Sturmian bounds for H₅⁴⁺ as a piece of the face-centred cubic lattice

Nuclei 1–5, each of charge 1, are fixed at (0,0,0), (1,0,1), (2,0,0), (3,0,1) and (4,1,1), in units of 3/√2. An electron in ℝ³, at distances r₁, …, r₅ from them, has H = −½Δ − 1/r₁ − … − 1/r₅ in atomic units. We enclose its ground energy E.

Bounds are rounded outwards (lower ones down, upper ones up), and the ratios Mv/v up for E's lower bound and down for its upper one. Gaps and percentages of −E come from the printed bounds.

The point group is C₁, and no two sites are equivalent. The table gives the distances Rᵢⱼ, the potential of the other charges Zⱼ, and ⟨H⟩ (rounded up) in each nucleus's own 1s orbital. Distances, overlaps and matrices are shown rounded, but used unrounded.
site | to 1 | to 2 | to 3 | to 4 | to 5 | Σ Zⱼ/Rᵢⱼ | 1s energy
1 | 0 | 3 | 4.24 | 6.71 | 9 | 0.829 | −1.32
2 | 3 | 0 | 3 | 4.24 | 6.71 | 1.05 | −1.54
3 | 4.24 | 3 | 0 | 3 | 5.20 | 1.09 | −1.58
4 | 6.71 | 4.24 | 3 | 0 | 3 | 1.05 | −1.54
5 | 9 | 6.71 | 5.20 | 3 | 0 | 0.786 | −1.28
Site 3 gives E ≤ −1.58, and merging all 5 units of charge gives E ≥ −12.5.

In the inner product of −½Δ + k²/2, k/rᵢ = Σₙ Pᵢₙ/n, where Pᵢₙ projects on the n² Sturmians of shell n about site i (hydrogen orbitals, all with exponent k). So H ≥ −k²/2 exactly when K = Σ ZᵢPᵢₙ/n is at most k (Birman–Schwinger). Past shell N, replacing 1/n by 1/(N+1) raises K and gives a lower bound on E, while replacing it by 0 gives an upper bound. As Σₙ Pᵢₙ = 1, either leaves a finite matrix.

For N = 1, K ≤ 2.5 + ½Σ ZᵢPᵢ₁, and that sum's nonzero eigenvalues are those of Mᵢⱼ = S(Rᵢⱼ)Zⱼ, with the overlap S(R) = (1+kR)e^(−kR). For a positive v, the top one lies between the least and greatest (Mv)ᵢ/vᵢ (Collatz–Wielandt). At k = 3.05, S(3) = 0.0011 and the rest are under 0.0005. With v = 1 the greatest ratio is 1.003. So K ≤ 2.5 + 1.003/2 ≤ 3.05, and E ≥ −4.65125.
For the upper bound, K ≥ Σ ZᵢPᵢ₁. At k = 1.22, S(3) = 0.120, S(4.24) = 0.035, S(5.20) = 0.013, S(6.71) = 0.0026 and the rest are under 0.0005. Here are M and a v:
M | 1 | 2 | 3 | 4 | 5 | v | Mv/v
1 | 1 | 0.120 | 0.035 | 0.003 | <0.001 | 3 | 1.261
2 | 0.120 | 1 | 0.120 | 0.035 | 0.003 | 5 | 1.220
3 | 0.035 | 0.120 | 1 | 0.120 | 0.013 | 5 | 1.241
4 | 0.003 | 0.035 | 0.120 | 1 | 0.120 | 4 | 1.255
5 | <0.001 | 0.003 | 0.013 | 0.120 | 1 | 2 | 1.278
So K reaches 1.220 ≥ 1.22, and E ≤ −0.7442.

More shells, with k tuned, give these bounds in interval arithmetic.
N | functions | tail 5/(N+1) | lower | upper | gap/(−E) | time
1 | 5 | 5/2 | −4.51 | −0.76 | 222% | 20 ms
2 | 25 | 5/3 | −2.75 | −0.99 | 104% | 20 ms
3 | 70 | 5/4 | −2.10 | −1.24 | 51% | 20 ms
4 | 150 | 1 | −1.86 | −1.42 | 26% | 40 ms
6 | 455 | 5/7 | −1.74 | −1.61 | 7.7% | 0.1 s
8 | 1020 | 5/9 | −1.716 | −1.673 | 2.5% | 1.0 s
10 | 1925 | 5/11 | −1.708 | −1.687 | 1.2% | 3.5 s
From N = 6 to 10 the gap falls like N^−3.6. The upper bound passes site 3's −1.58 by N = 6. An uncertified Ritz calculation in 251 Gaussians gives −1.700.

A cut only misprices the weight beyond it. Here, uncertified, are the N = 10 trial state's weights ⟨Pᵢₙ⟩ in percent, the Gaussians' ⟨1/rᵢ⟩ = −∂E/∂Zᵢ, and the same derivative of the N = 2 lower bound.
site | n=1 | 2 | 3 | 4 | 5 | 6 | 7 | 8 | n>8 | ⟨1/rᵢ⟩ | at N=2
1 | 1.4 | 3.9 | 12.0 | 22.7 | 23.7 | 15.5 | 8.1 | 4.3 | 8.4 | 0.261 | 0.902
2 | 18.5 | 18.8 | 22.5 | 21.4 | 10.4 | 3.1 | 1.8 | 0.9 | 2.6 | 0.514 | 1.17
3 | 36.5 | 27.1 | 18.4 | 10.5 | 4.2 | 1.1 | 0.6 | 0.3 | 1.3 | 0.697 | 1.27
4 | 14.4 | 15.1 | 21.2 | 24.4 | 14.1 | 4.6 | 2.0 | 1.1 | 3.1 | 0.460 | 1.13
5 | 0.5 | 1.6 | 5.8 | 13.7 | 19.8 | 20.6 | 16.7 | 9.0 | 12.3 | 0.213 | 0.865
So ⟨−½Δ⟩ ≈ −1.700 + 0.261 + 0.514 + 0.697 + 0.460 + 0.213 ≈ 0.45. Cutting only some sites from 6 shells to 2 drops the lower bound from −1.740 to −1.962 for {5} (13% of −E), −1.939 for {1} (12%), −1.885 for {4} (8.6%), −1.870 for {2} (7.7%) and −1.815 for {3} (4.4%).

Multiplying every length by t, at N = 6, with the nuclear repulsion U ≥ 2.406/t:
t | E | gap/(−E) | E + U at least
0.25 | [−4.518, −4.497] | 0.47% | 5.10
0.5 | [−2.840, −2.800] | 1.4% | 1.97
0.75 | [−2.126, −2.053] | 3.6% | 1.08
1 | [−1.74, −1.61] | 8.1% | 0.666
1.25 | [−1.52, −1.32] | 15% | 0.404
1.5 | [−1.38, −1.12] | 23% | 0.224
2 | [−1.27, −0.86] | 48% | −0.0670